NH⁶⁺ at a bond length of 0.36: a lower bound from the local energy of a Jastrow function, built term by term from a shortlist

Two electrons move around these fixed nuclei, with positions (x, y, z) in bohr:
  1: charge 7 at (0, 0, −0.001)
  2: charge 1 at (0, 0, 0.359)
E is the ground-state energy. In atomic units, without the constant repulsion between the nuclei, H = −∇²/2 + V, where ∇ acts on the coordinates of both electrons, u is the distance between them, and V is 1/u plus the sum over electrons and nuclei of −(charge)/(distance). Write Δ for ∇².
A variational calculation with many Gaussians gives −50.268, a little above E (computed). The task is to prove a lower bound without a basis set.

Terms that are alike share a coefficient, and are written as sums:
  Σ is over all the nuclei
  Σ_A is over nucleus 1
  Σ_B is over nucleus 2
  Σ_K is over the pair (1, 2), 0.36 apart
Inside a sum, a is an electron's distance from the first nucleus and b from the second. So |∇a| = 1 and Δa = 2/a, and c = ∇a·∇b is the cosine of the angle between the directions to the two nuclei. Also r² = x² + y² + z². A term for one electron stands for its sum over both.
Terms for both electrons depend on u and, inside a sum, on the electrons' distances a₁ and a₂ from the nucleus, on Hylleraas's coordinates s = a₁ + a₂ and t = a₁ − a₂, and on the scalar product h of their positions measured from it. In those terms p = a₁a₂, and c is instead h/p, the cosine of the angle between the electrons. Then
  |∇s|² = 2, |∇t|² = 2, |∇u|² = 2, |∇h|² = (s² + t²)/2, ∇s·∇t = 0, ∇s·∇u = s(1 − c)/u, ∇s·∇h = sc, ∇t·∇u = t(1 + c)/u, ∇t·∇h = −tc, ∇u·∇h = −u, Δs = 2s/p, Δt = −2t/p, Δu = 4/u, Δh = 0.
They may also use g = Σ(1/(0.02 + a²)), with a subscript for the electron.

The local energy of φ = exp(−S) is
  W = Hφ/φ = V + ΔS/2 − |∇S|²/2.
For any state ψ, integration by parts gives ⟨ψ|H − W|ψ⟩ = ∫|∇ψ − ψ∇φ/φ|²/2 ≥ 0, so E ≥ inf W (Barta's inequality). Here S must be finite inside the region. It may have cusps, but no kink across a surface, which would add a delta function to W. W is concave in the coefficients of S, so optimizing them is a convex problem with one constraint for each configuration, and only a few constraints are active. Adding a multiple of f to S changes W at the rate Δf/2 − ∇S·∇f. It can raise the best bound by at most its coefficient times the sum of these rates, weighted by the active constraints' Lagrange multipliers. Limits are for ε → 0⁺. Where W diverges, the constraint is that its leading coefficient is not negative, and the rates are those of that coefficient. The rates use the printed coefficients. Multipliers and optimized values are only computed. The multipliers add up to 1, apart from those where W diverges, and negligible ones are left out. “Proved” means that W ≥ the bound was verified for all configurations by interval arithmetic on boxes, with 1/r as a coordinate far away, and with each pole bounded through its coefficient. In six dimensions that is costly, so only the last S is proved. To keep it affordable, the optimization holds the coefficient of each pole at a nucleus above 0.084, and that of 1/u above 0.15. The proved bound is rounded down, and the gaps and the final percentage come from the printed energies.

Start with S = α Σ_A(a) + β Σ_B(a), a product of orbitals on all the nuclei. W's poles at the nuclei must not be negative, so α ≥ 7 and β ≥ 1. But far away all the ∇a are parallel, so |∇S|² tends to at least 128, and the best bound is only −64. S needs each cusp only near its own nucleus.

The first new term comes from a scan of logarithms and reciprocals of sums over the nuclei, with constants sized from the charges and the variational calculation. Every candidate in turn is added, with all the coefficients roughly optimized, and one is picked by how much of the gap to the computed E it closes, with a penalty for its length. The other candidates shown are sampled afterwards, favouring those that gain, but leaving out any that beat it or nearly tie. The numbers shown come from optimizing every table again, more thoroughly, after the whole search.

Round 1. About 55 candidates are tried for a term γf, including these:
  f = ln(5 Σ_A(exp(−4a)) + Σ_B(exp(−4a))).
  f = ln(Σ(1/(1 + a)²)), for which, with m for the sum, ∇m = Σ((−2/(1 + a)³)∇a), Δm = Σ(6/(1 + a)⁴ − 4/(a(1 + a)³)) and Δf = Δm/m − |∇m|²/m².
  f = ln(2 Σ_A(exp(−6a)) + Σ_B(exp(−6a))).
With all the coefficients optimized again:
  f | best γ | bound
  ln(5 Σ_A(exp(−4a)) + Σ_B(exp(−4a))) | −0.59 | −53.7
  ln(Σ(1/(1 + a)²)) | −1.7 | −54.3
  ln(2 Σ_A(exp(−6a)) + Σ_B(exp(−6a))) | −0.21 | −53.9
Keep ln(5 Σ_A(exp(−4a)) + Σ_B(exp(−4a))), so that S = α Σ_A(a) + β Σ_B(a) + γ ln(5 Σ_A(exp(−4a)) + Σ_B(exp(−4a))).
The optimum has γ ≈ −0.591, β ≈ 0.00209 and α ≈ 4.83, and before rounding gives inf W ≈ −53.7 (computed), which leaves a gap of 3.4 to the computed E.
At the optimum, the active constraints are:
  (1) electron 1 at (0.1, 0, 0.13), 0.16 from nucleus 1; electron 2 at (0.8/ε, 0, 0.5/ε), far away: multiplier 1
  (2) electron 1 at (ε, 0, −0.001), on nucleus 1; electron 2 at (0.8/ε, 0, 0.6/ε), far away: εW → α − 3.82γ − 7 (to three digits), multiplier 7.8
  (3) electron 1 at (ε, 0, 0.359), on nucleus 2; electron 2 at (0.2/ε, 0, 1/ε), far away: εW → β − 1.83γ − 1 (to three digits), multiplier 0.12

Later terms often gain nothing until others are there, so a larger search, which is not shown, first makes a shortlist. From about 230 simple terms, sized in the same way, it adds many to S, picking each to reduce the mean square of W's shortfall below a goal near the computed E. It then drops the least useful of them until nine are left, and repeats the adding and dropping twice more.
The later rounds go back to the S of round 1, and only decide in what order to add these terms, and when to stop. Each optimizes roughly with every unused one, then fully with the three that look best, and keeps the best of those. Their pairs are tried too, and the best pair is kept instead if it does clearly better and none of the three gains much alone. Only then are the pairs shown, without near-ties. A few other terms are drawn at random for comparison. They are never kept, and are left out if they nearly tie with the best of the three, or beat it.

Round 2. The shortlist has nine candidates for a term δf, and these look best:
  f = Σ_A(√(0.03 + a²)), Δf = Σ_A(3/√(0.03 + a²) − a²/((0.03 + a²)√(0.03 + a²))).
  f = Σ_K(b/(0.05 + a)), Δf = Σ_K(2/(b(0.05 + a)) − 2b/(a(0.05 + a)²) − 2c/(0.05 + a)² + 2b/(0.05 + a)³).
  f = Σ_A(√(0.1 + a²)), Δf = Σ_A(3/√(0.1 + a²) − a²/((0.1 + a²)√(0.1 + a²))).
Others, for comparison:
  f = Σ_A(t²/(1 + s)³), Δf = Σ_A(4/(1 + s)³ − 4t²/(p(1 + s)³) − 6st²/(p(1 + s)⁴) + 24t²/(1 + s)⁵).
  f = Σ_A(t²u/(0.3 + s)²), Δf = Σ_A(4t²(2 + c)/(u(0.3 + s)²) + 4u/(0.3 + s)² − 4t²u/(p(0.3 + s)²) + 4st²(c − 1)/(u(0.3 + s)³) − 4st²u/(p(0.3 + s)³) + 12t²u/(0.3 + s)⁴).
With all the coefficients optimized again:
  f | rates at (1), (2), (3) | weighted sum | best δ | bound
  Σ_A(√(0.03 + a²)) | −6.6, 0, 0 | −6.6 | −0.33 | −52.6
  Σ_K(b/(0.05 + a)) | 72, −140, 2.4 | −1000 | −0.00061 | −53.2
  Σ_A(√(0.1 + a²)) | −6.4, 0, 0 | −6.4 | −0.33 | −52.5
  Σ_A(t²/(1 + s)³) | 0, 0, 0 | 0 | no gain (meaning under about 1% of what is left to gain)
  Σ_A(t²u/(0.3 + s)²) | 2.0, −4.0, 0 | −29 | no gain
Keep Σ_A(√(0.1 + a²)), so that S = α Σ_A(a) + β Σ_B(a) + γ ln(5 Σ_A(exp(−4a)) + Σ_B(exp(−4a))) + δ Σ_A(√(0.1 + a²)).
The optimum has δ ≈ −0.329, γ ≈ −0.558, β ≈ 0.0618 and α ≈ 4.95, and before rounding gives inf W ≈ −52.53 (computed), which leaves a gap of 2.3.
At the optimum, the active constraints are:
  (1) electron 1 at (0.161, 0, −0.009), 0.16 from nucleus 1; electron 2 at (−0.224, 0, 0.072), 0.24 from nucleus 1; u ≈ 0.39: multiplier 1
  (2) electron 1 at (ε, 0, −0.001), on nucleus 1; electron 2 at (1/ε, 0, −0.3/ε), far away: εW → α − 3.82γ − 7 (to three digits), multiplier 3.5
  (3) electron 1 at (ε, 0, 0.359), on nucleus 2; electron 2 at (0.12, 0, −0.32), 0.34 from nucleus 1; u ≈ 0.69: εW → β − 1.83γ − 1 (to three digits), multiplier 0.57

Round 3. The shortlist has eight candidates for a term ηf, and these look best:
  f = u/(0.5 + u), Δf = 4/(u(0.5 + u)) − 8/(0.5 + u)² + 4u/(0.5 + u)³.
  f = Σ(1/((0.05 + a₁²)(0.05 + a₂²))).
  f = Σ_B(u²/(1 + s + u)²), Δf = Σ_B(12/(1 + s + u)² − 8s(1 − c)/(1 + s + u)³ − 24u/(1 + s + u)³ − 4su²/(p(1 + s + u)³) + 12su(1 − c)/(1 + s + u)⁴ + 24u²/(1 + s + u)⁴).
Others, for comparison:
  f = z²/√(0.01 + r²), Δf = −7z²/((0.01 + r²)√(0.01 + r²)) + 3r²z²/((0.01 + r²)²√(0.01 + r²)) + 2/√(0.01 + r²).
  f = Σ(h/(0.2 + s)²), Δf = Σ(−4hs/(p(0.2 + s)³) − 4sc/(0.2 + s)³ + 12h/(0.2 + s)⁴).
  f = Σ_A(ln(0.1 + a²)), Δf = Σ_A(6/(0.1 + a²) − 4a²/(0.1 + a²)²).
With all the coefficients optimized again:
  f | rates at (1), (2), (3) | weighted sum | best η | bound
  u/(0.5 + u) | −6.8, 0, 0 | −6.8 | −0.16 | −51.67
  Σ(1/((0.05 + a₁²)(0.05 + a₂²))) | 4400, 0, 0 | 4400 | 0.00014 | −52.23
  Σ_B(u²/(1 + s + u)²) | −1.1, 0, −0.071 | −1.1 | −0.60 | −52.06
  z²/√(0.01 + r²) | 7.9, 0, 0 | 7.9 | 0.012 | −52.47
  Σ(h/(0.2 + s)²) | 11, 0, 0 | 11 | 0.055 | −52.09
  Σ_A(ln(0.1 + a²)) | −3.4, 0, 0 | −3.4 | −0.016 | −52.49
Keep u/(0.5 + u), so that S = α Σ_A(a) + β Σ_B(a) + γ ln(5 Σ_A(exp(−4a)) + Σ_B(exp(−4a))) + δ Σ_A(√(0.1 + a²)) + ηu/(0.5 + u).
The optimum has η ≈ −0.165, δ ≈ −0.556, γ ≈ −0.551, β ≈ 0.0756 and α ≈ 5.04, and before rounding gives inf W ≈ −51.67 (computed), which leaves a gap of 1.4.
At the optimum, the active constraints are:
  (1) electron 1 at (0.082, 0, 0.004), 0.082 from nucleus 1; electron 2 at (0.402, 0, 0.146), 0.43 from nucleus 1; u ≈ 0.35: multiplier 0.74
  (2) electron 1 at (0.18, 0, 0.02), 0.18 from nucleus 1; electron 2 at (−0.18, 0, 0.02), 0.18 from nucleus 1; u ≈ 0.36: multiplier 0.26
  (3) electron 1 at (ε, 0, 0.359), on nucleus 2; electron 2 at (0.12, 0, −0.32), 0.34 from nucleus 1; u ≈ 0.69: εW → β − 1.83γ − 1 (to three digits), multiplier 0.6

Round 4. The shortlist has seven candidates for a term ζf, and these look best:
  f = Σ(1/((0.05 + a₁²)(0.05 + a₂²))).
  f = Σ_A(√(0.03 + a²)).
  f = Σ_A(t²/(0.3 + s + u)²), Δf = Σ_A(4/(0.3 + s + u)² − 4t²/(p(0.3 + s + u)²) − 8t²(2 + c)/(u(0.3 + s + u)³) − 4st²/(p(0.3 + s + u)³) + 12st²(1 − c)/(u(0.3 + s + u)⁴) + 24t²/(0.3 + s + u)⁴).
Others, for comparison:
  f = ln(1.5 Σ_A(exp(−8a)) + Σ_B(exp(−8a))).
  f = ln(0.03 Σ_A(exp(−8a)) + Σ_B(exp(−8a))).
  f = ln(0.7 Σ_A(exp(−8a)) + Σ_B(exp(−8a))).
With all the coefficients optimized again:
  f | rates at (1), (2), (3) | weighted sum | best ζ | bound
  Σ(1/((0.05 + a₁²)(0.05 + a₂²))) | 550, 4200, 0 | 1500 | 0.000090 | −51.58
  Σ_A(√(0.03 + a²)) | 0.48, 0.095, 0 | 0.38 | 0.32 | −51.57
  Σ_A(t²/(0.3 + s + u)²) | −5.2, 1.9, 0 | −3.4 | −0.11 | −51.38
  ln(1.5 Σ_A(exp(−8a)) + Σ_B(exp(−8a))) | −1.3, 26, −7.4 | 1.4 | 0.029 | −51.65
  ln(0.03 Σ_A(exp(−8a)) + Σ_B(exp(−8a))) | 12, 13, −8.0 | 7.5 | 0.018 | −51.60
  ln(0.7 Σ_A(exp(−8a)) + Σ_B(exp(−8a))) | 1.1, 30, −7.7 | 4.0 | 0.011 | −51.64
Keep Σ_A(t²/(0.3 + s + u)²), so that S = α Σ_A(a) + β Σ_B(a) + γ ln(5 Σ_A(exp(−4a)) + Σ_B(exp(−4a))) + δ Σ_A(√(0.1 + a²)) + ηu/(0.5 + u) + ζ Σ_A(t²/(0.3 + s + u)²).
The optimum has ζ ≈ −0.109, η ≈ −0.213, δ ≈ −0.474, γ ≈ −0.558, β ≈ 0.0628 and α ≈ 4.95, and before rounding gives inf W ≈ −51.38 (computed), which leaves a gap of 1.1.
At the optimum, the active constraints are:
  (1) electron 1 at (0.163, 0, 0.039), 0.17 from nucleus 1; electron 2 at (−0.163, 0, 0.039), 0.17 from nucleus 1; u ≈ 0.33: multiplier 0.5
  (2) electron 1 at (0.088, 0, 0.027), 0.092 from nucleus 1; electron 2 at (0.29, 0, 0.16), 0.33 from nucleus 1; u ≈ 0.24: multiplier 0.27
  (3) electron 1 at (0.01, 0.04, −0.06), 0.072 from nucleus 1; electron 2 at (0.8/ε, 0, −0.6/ε), far away: multiplier 0.23
  (4) electron 1 at (ε, 0, −0.001), on nucleus 1; electron 2 at (0.9/ε, 0, 0.4/ε), far away: εW → α − 3.82γ − 7 (to three digits), multiplier 0.68
  (5) electron 1 at (ε, 0, 0.359), on nucleus 2; electron 2 at (0.12, 0, −0.32), 0.34 from nucleus 1; u ≈ 0.69: εW → β − 1.83γ − 1 (to three digits), multiplier 0.59
  (6) electron 1 at (0.08, 0, −0.01), 0.081 from nucleus 1; electron 2 at (0.08 + 0.3ε, −0.1ε, ε − 0.01), 0.081 from nucleus 1; u → 0: εW → 3.81η + 0.953 (to three digits), multiplier 0.51

Round 5. The shortlist has six candidates for a term κf, and these look best:
  f = Σ(1/((0.05 + a₁²)(0.05 + a₂²))).
  f = Σ_A(t²/(0.2 + s)³), Δf = Σ_A(4/(0.2 + s)³ − 4t²/(p(0.2 + s)³) − 6st²/(p(0.2 + s)⁴) + 24t²/(0.2 + s)⁵).
  f = Σ(t²/(1 + s)³), Δf = Σ(4/(1 + s)³ − 4t²/(p(1 + s)³) − 6st²/(p(1 + s)⁴) + 24t²/(1 + s)⁵).
Others, for comparison:
  f = ln(10 Σ_A(exp(−15a)) + Σ_B(exp(−15a))).
  f = Σ_A(u²/(0.3 + s)³), Δf = Σ_A(12/(0.3 + s)³ − 12s(1 − c)/(0.3 + s)⁴ − 6su²/(p(0.3 + s)⁴) + 24u²/(0.3 + s)⁵).
  f = Σ_K(1/(0.1 + ab)), Δf = Σ_K(−2a/(b(0.1 + ab)²) − 2b/(a(0.1 + ab)²) − 2c/(0.1 + ab)² + 2a²/(0.1 + ab)³ + 2b²/(0.1 + ab)³ + 4abc/(0.1 + ab)³).
  f = z/(0.01 + r²), Δf = 8r²z/(0.01 + r²)³ − 10z/(0.01 + r²)².
With all the coefficients optimized again:
  f | rates at (1), (2), (3), (4), (5), (6) | weighted sum | best κ | bound
  Σ(1/((0.05 + a₁²)(0.05 + a₂²))) | 3200, 1000, 0, 0, 0, 0 | 1900 | 0.000059 | −51.32
  Σ_A(t²/(0.2 + s)³) | 13, 1.1, 0, 0, 0, 0 | 6.8 | 0.011 | −51.31
  Σ(t²/(1 + s)³) | 1.2, 0.015, 0, 0, −0.46, 0 | 0.33 | 0.12 | −51.34
  ln(10 Σ_A(exp(−15a)) + Σ_B(exp(−15a))) | 23, 1.5, 0.040, −15, −14, 0 | −6.5 | −0.0043 | −51.36
  Σ_A(u²/(0.3 + s)³) | −18, 20, 0, 0, 0, 0 | −3.6 | −0.0074 | −51.36
  Σ_K(1/(0.1 + ab)) | 78, 19, −97, −36, −36, 0 | −24 | −0.0015 | −51.35
  z/(0.01 + r²) | −63, −250, 1000, 0, 0, 0 | 130 | no gain
Some pairs, as κf + νg:
  f | g | best κ, ν | bound
  Σ_A(t²/(0.2 + s)³) | Σ(t²/(1 + s)³) | 0.011, 0.10 | −51.28
  Σ_A(t²/(0.2 + s)³) | Σ(1/((0.05 + a₁²)(0.05 + a₂²))) | 0.017, 0.000073 | −51.20
  Σ(1/((0.05 + a₁²)(0.05 + a₂²))) | Σ(t²/(1 + s)³) | 0.000051, 0.10 | −51.30
Keep Σ_A(t²/(0.2 + s)³) and Σ(1/((0.05 + a₁²)(0.05 + a₂²))), so that S = α Σ_A(a) + β Σ_B(a) + γ ln(5 Σ_A(exp(−4a)) + Σ_B(exp(−4a))) + δ Σ_A(√(0.1 + a²)) + ηu/(0.5 + u) + ζ Σ_A(t²/(0.3 + s + u)²) + κ Σ_A(t²/(0.2 + s)³) + ν Σ(1/((0.05 + a₁²)(0.05 + a₂²))).
The optimum has ν ≈ 0.0000735, κ ≈ 0.017, ζ ≈ −0.132, η ≈ −0.213, δ ≈ −0.563, γ ≈ −0.555, β ≈ 0.0711 and α ≈ 5.03, and before rounding gives inf W ≈ −51.2 (computed), which leaves a gap of 0.93.
At the optimum, the active constraints are:
  (1) electron 1 at (0.143, 0, 0.031), 0.15 from nucleus 1; electron 2 at (−0.143, 0, 0.031), 0.15 from nucleus 1; u ≈ 0.29: multiplier 0.54
  (2) electron 1 at (0.08, 0, −0.05), 0.094 from nucleus 1; electron 2 at (−10.6, 0, 7), 13 from nuclei 1 and 2; u ≈ 13: multiplier 0.31
  (3) electron 1 at (0, 0, 0.45), 0.091 from nucleus 2; electron 2 at (0, 0, 0.1), 0.10 from nucleus 1; u ≈ 0.35: multiplier 0.08
  (4) electron 1 at (0.08, 0, 0.03), 0.086 from nucleus 1; electron 2 at (0.27, 0, 0.16), 0.31 from nucleus 1; u ≈ 0.23: multiplier 0.07
  (5) electron 1 at (ε, 0, −0.001), on nucleus 1; electron 2 at (0.09, 0, −0.05), 0.10 from nucleus 1; u ≈ 0.10: εW → α − 3.82γ − 0.967ζ − 11.2κ − 7 (to three digits), multiplier 0.81
  (6) electron 1 at (0.8/ε, 0, 0.6/ε), far away; electron 2 at (0.8/ε + 0.8ε, −0.1ε, 0.6/ε − 0.6ε), far away; u → 0: εW → 3.98η + 0.995 (to three digits), multiplier 0.8

Round 6. The shortlist has four candidates for a term τf, and these look best:
  f = Σ_K(b/(0.05 + a)).
  f = Σ_A(√(0.03 + a²)).
  f = Σ(t²/(1 + s)³).
Others, for comparison:
  f = ln(0.03 Σ_A(exp(−15a)) + Σ_B(exp(−15a))).
  f = Σ_B(√(0.01 + a²)), Δf = Σ_B(3/√(0.01 + a²) − a²/((0.01 + a²)√(0.01 + a²))).
With all the coefficients optimized again:
  f | rates at (1), (2), (3), (4), (5), (6) | weighted sum | best τ | bound
  Σ_K(b/(0.05 + a)) | 95, 18, 160, 99, −140, 0 | −37 | −0.0016 | −51.16
  Σ_A(√(0.03 + a²)) | 2.8, −3.0, −0.56, 1.6, 0, 0 | 0.65 | 0.38 | −51.01
  Σ(t²/(1 + s)³) | 1.3, 0.021, 0.73, −0.073, −0.17, 0 | 0.62 | 0.080 | −51.17
  ln(0.03 Σ_A(exp(−15a)) + Σ_B(exp(−15a))) | 63, 78, −110, 4.5, −13, 0 | 39 | 0.00083 | −51.19
  Σ_B(√(0.01 + a²)) | 2.8, −9.1, 15, 3.9, 0, 0 | 0.16 | no gain
Keep Σ_A(√(0.03 + a²)), so that S = α Σ_A(a) + β Σ_B(a) + γ ln(5 Σ_A(exp(−4a)) + Σ_B(exp(−4a))) + δ Σ_A(√(0.1 + a²)) + ηu/(0.5 + u) + ζ Σ_A(t²/(0.3 + s + u)²) + κ Σ_A(t²/(0.2 + s)³) + ν Σ(1/((0.05 + a₁²)(0.05 + a₂²))) + τ Σ_A(√(0.03 + a²)).
The optimum has τ ≈ 0.378, ν ≈ 0.000142, κ ≈ 0.0102, ζ ≈ −0.121, η ≈ −0.212, δ ≈ −0.881, γ ≈ −0.59, β ≈ 0.0797 and α ≈ 4.83, and before rounding gives inf W ≈ −51.01 (computed), which leaves a gap of 0.74.

Round 7. The shortlist has three candidates for a term ξf:
  f = Σ(t²/(1 + s)³).
  f = Σ_B(u²/(1 + s + u)²).
  f = Σ_K(b/(0.05 + a)).
Others, for comparison:
  f = Σ_A(1/(1 + s)), Δf = Σ_A(4/(1 + s)³ − 2s/(p(1 + s)²)).
  f = Σ(t²/(0.2 + s)²), Δf = Σ(4/(0.2 + s)² − 4t²/(p(0.2 + s)²) − 4st²/(p(0.2 + s)³) + 12t²/(0.2 + s)⁴).
  f = ln(10 Σ_A(exp(−15a)) + Σ_B(exp(−15a))).
With all the coefficients optimized again:
  f | best ξ | bound
  Σ(t²/(1 + s)³) | 0.13 | −50.94
  Σ_B(u²/(1 + s + u)²) | −0.21 | −50.97
  Σ_K(b/(0.05 + a)) | −0.0016 | −50.90
  Σ_A(1/(1 + s)) | no gain
  Σ(t²/(0.2 + s)²) | 0.020 | −50.94
  ln(10 Σ_A(exp(−15a)) + Σ_B(exp(−15a))) | no gain
Keep Σ_K(b/(0.05 + a)), so that S = α Σ_A(a) + β Σ_B(a) + γ ln(5 Σ_A(exp(−4a)) + Σ_B(exp(−4a))) + δ Σ_A(√(0.1 + a²)) + ηu/(0.5 + u) + ζ Σ_A(t²/(0.3 + s + u)²) + κ Σ_A(t²/(0.2 + s)³) + ν Σ(1/((0.05 + a₁²)(0.05 + a₂²))) + τ Σ_A(√(0.03 + a²)) + ξ Σ_K(b/(0.05 + a)).
The optimum has ξ ≈ −0.00157, τ ≈ 0.522, ν ≈ 0.00013, κ ≈ 0.0306, ζ ≈ −0.239, η ≈ −0.211, δ ≈ −0.945, γ ≈ −0.553, β ≈ 0.0991 and α ≈ 4.86, and before rounding gives inf W ≈ −50.9 (computed), which leaves a gap of 0.63.

Round 8. The shortlist has two candidates for a term θf:
  f = Σ_B(u²/(1 + s + u)²).
  f = Σ(t²/(1 + s)³).
Others, for comparison:
  f = (g₁ − g₂)²/(0.3 + u).
  f = Σ_K(1/(0.1 + ab)).
  f = Σ(t²/(0.3 + s)³), Δf = Σ(4/(0.3 + s)³ − 4t²/(p(0.3 + s)³) − 6st²/(p(0.3 + s)⁴) + 24t²/(0.3 + s)⁵).
With all the coefficients optimized again:
  f | best θ | bound
  Σ_B(u²/(1 + s + u)²) | −0.36 | −50.74
  Σ(t²/(1 + s)³) | 0.19 | −50.85
  (g₁ − g₂)²/(0.3 + u) | no gain
  Σ_K(1/(0.1 + ab)) | no gain
  Σ(t²/(0.3 + s)³) | 0.0056 | −50.88
Keep Σ_B(u²/(1 + s + u)²), so that S = α Σ_A(a) + β Σ_B(a) + γ ln(5 Σ_A(exp(−4a)) + Σ_B(exp(−4a))) + δ Σ_A(√(0.1 + a²)) + ηu/(0.5 + u) + ζ Σ_A(t²/(0.3 + s + u)²) + κ Σ_A(t²/(0.2 + s)³) + ν Σ(1/((0.05 + a₁²)(0.05 + a₂²))) + τ Σ_A(√(0.03 + a²)) + ξ Σ_K(b/(0.05 + a)) + θ Σ_B(u²/(1 + s + u)²).
The optimum has θ ≈ −0.358, ξ ≈ −0.00188, τ ≈ 0.688, ν ≈ 0.000101, κ ≈ 0.036, ζ ≈ −0.308, η ≈ −0.21, δ ≈ −1.05, γ ≈ −0.552, β ≈ 0.0957 and α ≈ 4.81, and before rounding gives inf W ≈ −50.74 (computed), which leaves a gap of 0.47.

Round 9. The shortlist has one candidate for a term ωf:
  f = Σ(t²/(1 + s)³).
Others, for comparison:
  f = (g₁ − g₂)²/(0.3 + u).
  f = Σ_K(1/(a + b)), Δf = Σ_K(−2/(a(a + b)²) − 2/(b(a + b)²) + 4(1 + c)/(a + b)³).
  f = ln(Σ(1/(0.1 + a)²)), for which, with m for the sum, ∇m = Σ((−2/(0.1 + a)³)∇a), Δm = Σ(6/(0.1 + a)⁴ − 4/(a(0.1 + a)³)) and Δf = Δm/m − |∇m|²/m².
  f = (g₁ + g₂)/(0.5 + u).
With all the coefficients optimized again:
  f | best ω | bound
  Σ(t²/(1 + s)³) | 0.15 | −50.69
  (g₁ − g₂)²/(0.3 + u) | no gain
  Σ_K(1/(a + b)) | no gain
  ln(Σ(1/(0.1 + a)²)) | no gain
  (g₁ + g₂)/(0.5 + u) | no gain
Keep Σ(t²/(1 + s)³), so that S = α Σ_A(a) + β Σ_B(a) + γ ln(5 Σ_A(exp(−4a)) + Σ_B(exp(−4a))) + δ Σ_A(√(0.1 + a²)) + ηu/(0.5 + u) + ζ Σ_A(t²/(0.3 + s + u)²) + κ Σ_A(t²/(0.2 + s)³) + ν Σ(1/((0.05 + a₁²)(0.05 + a₂²))) + τ Σ_A(√(0.03 + a²)) + ξ Σ_K(b/(0.05 + a)) + θ Σ_B(u²/(1 + s + u)²) + ω Σ(t²/(1 + s)³).
The optimum has ω ≈ 0.149, θ ≈ −0.337, ξ ≈ −0.00155, τ ≈ 0.712, ν ≈ 0.000103, κ ≈ 0.0285, ζ ≈ −0.298, η ≈ −0.208, δ ≈ −1.07, γ ≈ −0.571, β ≈ 0.0877 and α ≈ 4.74, and before rounding gives inf W ≈ −50.69 (computed), which leaves a gap of 0.42.

With the coefficients rounded one at a time, optimizing the rest again, and with room left for the interval arithmetic,
  S = 4.705 Σ_A(a) + 0.084 Σ_B(a) − 0.58 ln(5 Σ_A(exp(−4a)) + Σ_B(exp(−4a))) − 1.06 Σ_A(√(0.1 + a²)) − 0.208u/(0.5 + u) − 0.3 Σ_A(t²/(0.3 + s + u)²) + 0.028 Σ_A(t²/(0.2 + s)³) + 0.0001 Σ(1/((0.05 + a₁²)(0.05 + a₂²))) + 0.7 Σ_A(√(0.03 + a²)) − 0.0015 Σ_K(b/(0.05 + a)) − 0.34 Σ_B(u²/(1 + s + u)²) + 0.15 Σ(t²/(1 + s)³)
is proved to give E ≥ −50.73. Without the electrons' repulsion the energy would be −54.52 (computed), so the bound recovers about 89% of what the repulsion adds.